40 particles with the Riesz repulsion 1/r⁶ in a periodic 2D cell

40 identical classical particles lie in a periodic cell of area 40, which is a 60° rhombus. They and their images interact by v(r) = 1/r⁶. Enclose e₀, the least value of the energy per particle e.

Bounds, including those on the frustration, are rounded outwards (lower ones down, upper ones up). Gaps come from the printed bounds.

The edges are 6.796, 6.796, and the wave exp(2πik·x) with indices (n₁ n₂) has k² = q/34.641, where q = n₁² + n₂² − n₁n₂. Take Ewald's split v = s + w with s = ∫ exp(−τr²) τ² dτ/Γ(3) over τ > π, and let a hat denote the Fourier transform. Then e = b + ½ Σ s(r) + ½ Σ m ŵ(k). The first sum is over a particle's partners and images, averaged over particles, and the second over k ≠ 0, with m = |Σ exp(2πik·x)|²/1600. The constant is b = [ŵ(0) − w(0)]/2 = 1.29193. Both sums are nonnegative, so e₀ ≥ 1.291.

A Bravais lattice fits if its reciprocal basis has integer indices with determinant ±40. The best found are:
basis | q | first three r (partners) | ½ Σ s | ½ Σ m ŵ | e, at most
(3 −4) (7 4) | 37, 37 | 1.033 (4), 1.177 (2), 1.699 (2) | 0.6438 | 0.2104 | 2.1462
(1 6) (7 2) | 31, 39 | 0.946 (2), 1.061 (2), 1.359 (2) | 0.886 | 0.254 | 2.432
(2 6) (8 4) | 28, 48 | 0.899 (2), 1.177 (2), 1.225 (2) | 1.1274 | 0.2884 | 2.708
(6 2) (1 7) | 28, 43 | 0.899 (2), 1.114 (2), 1.391 (2) | 1.155 | 0.295 | 2.742
None of 304 numerical descents beats the first.

Following Delsarte and Yudin, move a function g(x) = Σ g_k cos(2πk·x)/40 from the first sum to the second. Both stay nonnegative if g lies below s summed over images and g_k ≥ −ŵ(k), and the bound rises by [g₀ − g(0)]/2. Linear programs find g, and Taylor bounds on boxes prove the inequality. Gaps are relative to the 0.854 between b and the upper bound. Unused waves have g_k = 0, so their ½ Σ m ŵ is dropped, which is listed for the best trial on the same scale. The relaxed (dual) optimum can give an unused wave an impossible m ≤ −0.002, and the first with k² < 5.5 is named.
q up to | waves | lower bound | gap | dropped | violated | seconds
9 | 36 | 1.358 | 92% | 25% | m(4 2) = −0.25 | 0.2
21 | 84 | 1.757 | 46% | 25% | m(5 5) = −0.38 | 0.2
37 | 138 | 1.859 | 34% | 3.4% | m(7 7) = −0.11 | 0.3
76 | 282 | 2.0686 | 9.1% | under 0.1% | m(10 7) = −0.16 | 0.4
112 | 420 | 2.0769 | 8.1% | under 0.1% | m(12 10) = −0.018 | 0.8
172 | 636 | 2.0772 | 8.1% | under 0.1% | m(15 11) = −0.019 | 0.96
So 2.0772 ≤ e₀ ≤ 2.1462.

Some waves of the best certificate, with m averaged over those related by symmetry (uncertified; 0 means zero within the solvers' tolerance):
indices | number | q | k | ŵ | ŵ + g_k | m, relaxed | m, trial
(1 1) | 6 | 1 | 0.170 | 6.56 | 11.2 | 0 | 0
(2 1) | 6 | 3 | 0.294 | 4.86 | 8.56 | 0 | 0
(2 2) | 6 | 4 | 0.340 | 4.22 | 7.53 | 0 | 0
(4 3) | 12 | 13 | 0.613 | 1.34 | 2.34 | 0 | 0
(4 4) | 6 | 16 | 0.680 | 0.937 | 1.53 | 0 | 0
(5 3) | 12 | 19 | 0.741 | 0.661 | 0.987 | 0 | 0
(5 4) | 12 | 21 | 0.779 | 0.526 | 0.708 | 0 | 0
(5 5) | 6 | 25 | 0.850 | 0.336 | 0.335 | 0 | 0
(6 3) | 6 | 27 | 0.883 | 0.269 | 0.241 | 0 | 0
(6 4) | 12 | 28 | 0.899 | 0.241 | 0.192 | 0 | 0
(6 5) | 12 | 31 | 0.946 | 0.173 | 0.081 | 0 | 0
(6 6) | 6 | 36 | 1.019 | 0.101 | 0.0063 | 0 | 0
(7 4) | 12 | 37 | 1.033 | 0.0909 | 0.0047 | 0 | 0.33
(7 5) | 12 | 39 | 1.061 | 0.0734 | 0 | 0.38 | 0
(7 6) | 12 | 43 | 1.114 | 0.0481 | 0 | 0.11 | 0
(8 4) | 6 | 48 | 1.177 | 0.0285 | 0 | 0.045 | 0.33
(7 7) | 6 | 49 | 1.189 | 0.0257 | 0.019 | 0 | 0
(8 5) | 12 | 49 | 1.189 | 0.0257 | 0.0046 | 0 | 0
(8 6) | 12 | 52 | 1.225 | 0.0188 | 0.018 | 0 | 0
(8 7) | 12 | 57 | 1.283 | 0.0112 | 0.041 | 0 | 0
(10 10) | 6 | 100 | 1.699 | 0.000151 | 0.0095 | 0 | 0.33
Over all waves, and from unrounded values, the trial's ½ Σ (ŵ + g_k) m is 28% of the gap, with 14% from (10 10), and its pairs' s − g is the rest.

The infinite triangular crystal has e = 2.07063. This cell provably frustrates it, by between 0.0065 and 0.076 per particle.